Is the CCSD density matrix that of any state? NPS with P–N at 3 Å, (8e, 7o)

The model geometry is linear, with these bond lengths in Å: P–N 1.50; P–S 1.89. From there P–N is set to 3 Å, the pieces moving rigidly. H is the Coulomb Hamiltonian of 8 electrons in the 7 natural orbitals of a ¹A₁ CASSCF/def2-SVP solution, with 15 inner orbitals (9 a₁, 3 b₁, 3 b₂) kept full. This finite model is defined by its integrals in double precision, and its lower bounds say nothing about the continuum.

Orbitals (C2v labels; main atomic weights):
1 (a₁): mainly s (σ); N 2s 78%, P 3s 11%
2 (a₁): σ(P–N); N 2p 38%, P 3p 30%, P 3s 14%
3 (b₁), 4 (b₂): π(P–N); N 2p 60%, P 3p 31%
5 (b₁), 6 (b₂): π*(P–N, P–S); P 3p 46%, N 2p 40%
7 (a₁): σ*(P–N); N 2p 61%, P 3p 15%

The determinant Φ with occupations |2222000⟩ lies at −791.7569 hartree. E is H's lowest singlet eigenvalue, in millihartree (mEh) from there, and −E will be called the correlation energy. Which positivity conditions do the CCSD moments break, and does that take the CCSD energy below E?

Energy bounds are rounded outwards (lower ones down, upper ones up), and the Hartree–Fock, MP2, CCSD and CCSD(T) energies towards E. The bounds' gaps, and the percentages that follow, come from the printed numbers.

⟨H⟩ is linear in the one- and two-electron density matrices (the moments), so its minimum under conditions that every state obeys is a lower bound, here certified in interval arithmetic. The minimizing moments are called the optimum. With annihilators a, occupations n = a†a and their total N, ⟨B†B⟩ ≥ 0 for any linear combination B of monomials aa (D), a†a† (Q) or a†a (G). For aaa (T1) or a†aa (T2), the three-electron terms cancel in ⟨B†B + BB†⟩ ≥ 0. The moments are spin-invariant, and obey the sum rules ⟨X(N − 8)⟩ = ⟨XS_z⟩ = 0 for X = 1 or a†a.

Full CI (142 ¹A₁ functions) gives a state Ψ with the leading weights |2222000⟩ 0.171, |2211110⟩ 0.104, |2202200⟩ 0.081, |2220020⟩ 0.081, |2112101⟩ 0.080, |2121011⟩ 0.080. Another singlet lies only about 18 mEh higher, so an optimum may resemble a mixture of states more than Ψ. Ψ proves E ≤ −491.932 and is numerically exact, so a lower bound's gap to that is its own slack. MP2, CCSD (iterated from the CISD amplitudes) and CCSD(T) are floating-point values for the same H, on the restricted Hartree–Fock solution that Φ relaxes to. Its HOMO–LUMO gap is 0.19 hartree. In mEh from Φ, it lies at −275.829, MP2 at −387.414, CCSD at −473.783 and CCSD(T) at −474.421. Counted from Hartree–Fock, as is usual, the correlation energy would be only 216.103 mEh, and the shares of −E below would be 2.3 times as large.

The CCSD moments are symmetrized matrix elements between its left (Λ) and right states. They obey the sum rules and give its energy, but since the two states differ, squares need not be positive. Like the optima, they are uncertified. In this selection, n with no arrow counts both spins, and S is an orbital's spin.
rounded mean of | Ψ | CCSD | DQG+T1+T2 | DQG
n₁ | 1.999 | 1.999 | 1.998 | 1.996
n₂ | 1.296 | 1.644 | 1.329 | 1.483
n₃ | 1.133 | 1.141 | 1.160 | 1.210
n₄ | 1.133 | 0.805 | 1.160 | 1.210
n₅ | 0.853 | 0.859 | 0.810 | 0.723
n₆ | 0.853 | 0.418 | 0.810 | 0.723
n₇ | 0.734 | 1.134 | 0.733 | 0.657
a†₅↑a†₅↓a₃↓a₃↑ | −0.320 | −0.481 | −0.325 | −0.266
a†₇↑a†₇↓a₂↓a₂↑ | −0.288 | 0.110 | −0.270 | −0.244
a†₇↑a†₇↓a₃↓a₃↑ | −0.047 | 0.025 | −0.062 | −0.099
S₅·S₇ | −0.101 | 0.002 | −0.100 | −0.117
S₃·S₆ | −0.081 | 0.001 | −0.057 | −0.147

An eigenvalue is the least value of a condition's mean square over B with coefficients of norm 1. For the CCSD moments:
condition | eigenvalue | its operator B
D | −0.0015 | 0.59 a₇↓a₅↑ + 0.59 a₇↑a₅↓ − 0.38 a₅↓a₂↑ − 0.38 a₅↑a₂↓ + …
Q | −0.0015 | 0.42 a†₂↑a†₄↓ − 0.42 a†₂↓a†₄↑ + 0.39 a†₂↑a†₆↓ − 0.39 a†₂↓a†₆↑ − 0.36 a†₄↑a†₇↓ + …
G | −0.0090 | 0.56 a†₃↑a₇↑ + 0.56 a†₃↓a₇↓ + 0.36 a†₃↑a₂↑ + 0.36 a†₃↓a₂↓ − 0.13 a†₂↑a₃↑ + …
T1 | −0.10 | 0.70 a₄↑a₃↓a₃↑ + 0.52 a₆↑a₃↓a₃↑ + 0.37 a₅↓a₅↑a₄↑ + 0.28 a₆↑a₅↓a₅↑ + …
T2 | −0.20 | 0.52 a†₃↓a₅↓a₅↑ + 0.42 n₃↓a₃↑ − 0.42 n₅↑a₃↑ − 0.42 n₅↓a₃↑ − 0.12 n₇↑a₃↑ + …

CCSD violates D, for example on orbitals 2 [σ(P–N)], 3 [π(P–N)], 5 [π*(P–N, P–S)] and 7 [σ*(P–N)]. Take B₁ = a₇↑a₃↑, B₂ = a₅↑a₂↑ and B₃ = a₇↑a₅↑.
rounded mean of | Ψ | CCSD
B₁†B₁ = n₃↑n₇↑ | 0.1670 | 0.4389
B₂†B₂ = n₂↑n₅↑ | 0.2368 | 0.3032
B₃†B₃ = n₅↑n₇↑ | 0.1467 | 0.1279
B₁†B₂ = a†₃↑a†₇↑a₅↑a₂↑ | −0.1102 | 0.0126
B₁†B₃ = n₇↑a†₃↑a₅↑ | 0.0161 | −0.0308
B₂†B₃ = −n₅↑a†₂↑a₇↑ | 0.0129 | 0.1951
For B = B₁ − 6B₂ + 9B₃, the last column gives ⟨B†B⟩ = 0.4389 + 36×0.3032 + 81×0.1279 − 12×0.0126 − 18×0.0308 − 108×0.1951 = −0.0624, against 20.7935 in Ψ.

CCSD violates Q, for example on orbitals 3 [π(P–N)] and 5 [π*(P–N, P–S)]. Take B₁ = a†₅↑a†₅↓ and B₂ = a†₃↑a†₅↓.
rounded mean of | Ψ | CCSD
B₁†B₁ = (1−n₅↑)(1−n₅↓) = 1 − n₅↑ − n₅↓ + n₅↑n₅↓ | 0.4147 | 0.5564
B₂†B₂ = (1−n₃↑)(1−n₅↓) = 1 − n₃↑ − n₅↓ + n₃↑n₅↓ | 0.0685 | 0.0137
B₁†B₂ = −(1 − n₅↓)a†₃↑a₅↑ | 0.0467 | 0.0884
In the last column the cross term's size exceeds the Cauchy–Schwarz limit √(0.5564×0.0137) = 0.0873. For B = B₁ − 6B₂, ⟨B†B⟩ = 0.5564 + 36×0.0137 − 12×0.0884 = −0.0112, against 2.3203 in Ψ.

CCSD violates G, for example on orbitals 2 [σ(P–N)], 3 [π(P–N)] and 7 [σ*(P–N)]. Take B₁ = a†₃↑a₂↓, B₂ = a†₇↑a₃↓ and B₃ = a†₃↑a₇↓.
rounded mean of | Ψ | CCSD
B₁†B₁ = n₂↓(1−n₃↑) = n₂↓ − n₂↓n₃↑ | 0.2228 | 0.3043
B₂†B₂ = n₃↓(1−n₇↑) = n₃↓ − n₃↓n₇↑ | 0.3749 | 0.1303
B₃†B₃ = (1−n₃↑)n₇↓ = n₇↓ − n₃↑n₇↓ | 0.1757 | 0.1265
B₁†B₂ = a†₂↓a₃↑a†₇↑a₃↓ = a†₂↓a†₇↑a₃↓a₃↑ | −0.0024 | −0.0152
B₁†B₃ = (1 − n₃↑)a†₂↓a₇↓ | 0.0151 | −0.1946
B₂†B₃ = a†₃↓a₇↑a†₃↑a₇↓ = −a†₃↑a†₃↓a₇↓a₇↑ | 0.0472 | −0.0246
For B = 2B₁ + B₂ + 3B₃, the last column gives ⟨B†B⟩ = 4×0.3043 + 0.1303 + 9×0.1265 − 4×0.0152 − 12×0.1946 − 6×0.0246 = −0.0576, against 3.3022 in Ψ.

CCSD violates T1, for example on orbitals 3 [π(P–N)], 5 [π*(P–N, P–S)] and 7 [σ*(P–N)]. Take B₁ = a₇↑a₃↓a₃↑ and B₂ = a₇↑a₅↓a₅↑ (braces are anticommutators).
rounded mean of | Ψ | CCSD
{B₁†, B₁} = n₃↑n₃↓n₇↑ + (1−n₃↑)(1−n₃↓)(1−n₇↑) = 1 − n₃↑ − n₃↓ − n₇↑ + n₃↑n₃↓ + n₃↑n₇↑ + n₃↓n₇↑ | 0.266 | 0.728
{B₂†, B₂} = n₅↑n₅↓n₇↑ + (1−n₅↑)(1−n₅↓)(1−n₇↑) | 0.408 | 0.244
{B₁†, B₂} = [n₇↑ + (1−n₇↑)]a†₃↑a†₃↓a₅↓a₅↑ = a†₃↑a†₃↓a₅↓a₅↑ | −0.320 | −0.481
In the last column the cross term's size exceeds the Cauchy–Schwarz limit √(0.728×0.244) = 0.421. For B = B₁ + 2B₂, ⟨B†B + BB†⟩ = 0.728 + 4×0.244 − 4×0.481 = −0.220, against 0.618 in Ψ.

CCSD violates T2, for example on orbitals 3 [π(P–N)], 5 [π*(P–N, P–S)] and 7 [σ*(P–N)]. Take B₁ = a†₇↓a₅↓a₅↑ and B₂ = a†₇↓a₃↓a₃↑.
rounded mean of | Ψ | CCSD
{B₁†, B₁} = n₅↑n₅↓(1−n₇↓) + (1−n₅↑)(1−n₅↓)n₇↓ = n₇↓ + n₅↑n₅↓ − n₅↑n₇↓ − n₅↓n₇↓ | 0.274 | 0.728
{B₂†, B₂} = n₃↑n₃↓(1−n₇↓) + (1−n₃↑)(1−n₃↓)n₇↓ | 0.416 | 0.244
{B₁†, B₂} = [(1−n₇↓) + n₇↓]a†₅↑a†₅↓a₃↓a₃↑ = a†₅↑a†₅↓a₃↓a₃↑ | −0.320 | −0.481
In the last column the cross term's size exceeds the Cauchy–Schwarz limit √(0.728×0.244) = 0.421. For B = B₁ + 2B₂, ⟨B†B + BB†⟩ = 0.728 + 4×0.244 − 4×0.481 = −0.220, against 0.658 in Ψ.

The lower bounds L are:
conditions | L | gap over −E | seconds
DQ | −2234.575 | 354% | 0.06
DQG | −501.384 | 1.9% | 0.1
DQG+T1 | −494.985 | 0.62% | 0.2
DQG+T1+T2 | −492.837 | 0.18% | 0.9
Each comes with an identity ⟨H⟩ − L = a sum of squares, which holds for any moments that obey the sum rules. Split by condition, the certificates found give, in mEh:
certificate | moments | D | Q | G | T1 | T2 | rounding | ⟨H⟩ − L
DQ | Ψ | 82.788 | 1659.854 | – | – | – | 0.001 | 1742.643
DQ | CCSD | 84.919 | 1675.873 | – | – | – | 0.000 | 1760.792
DQG | Ψ | 0.523 | 2.147 | 6.782 | – | – | 0.000 | 9.452
DQG | CCSD | 2.392 | 5.208 | 20.002 | – | – | −0.001 | 27.601
DQG+T1 | Ψ | 0.000 | 0.838 | 0.566 | 1.647 | – | 0.002 | 3.053
DQG+T1 | CCSD | 0.000 | 3.072 | 4.479 | 13.652 | – | −0.001 | 21.202
DQG+T1+T2 | Ψ | 0.080 | 0.058 | 0.094 | 0.080 | 0.591 | 0.002 | 0.905
DQG+T1+T2 | CCSD | 0.945 | 0.517 | 1.824 | 1.311 | 14.457 | 0.000 | 19.054

CCSD is at least 18.149 mEh above E (about 3.7% of −E), although no state has its moments. CCSD(T) is at least 17.511 mEh above E (about 3.6% of −E). MP2 is at least 104.518 mEh above E (about 21% of −E).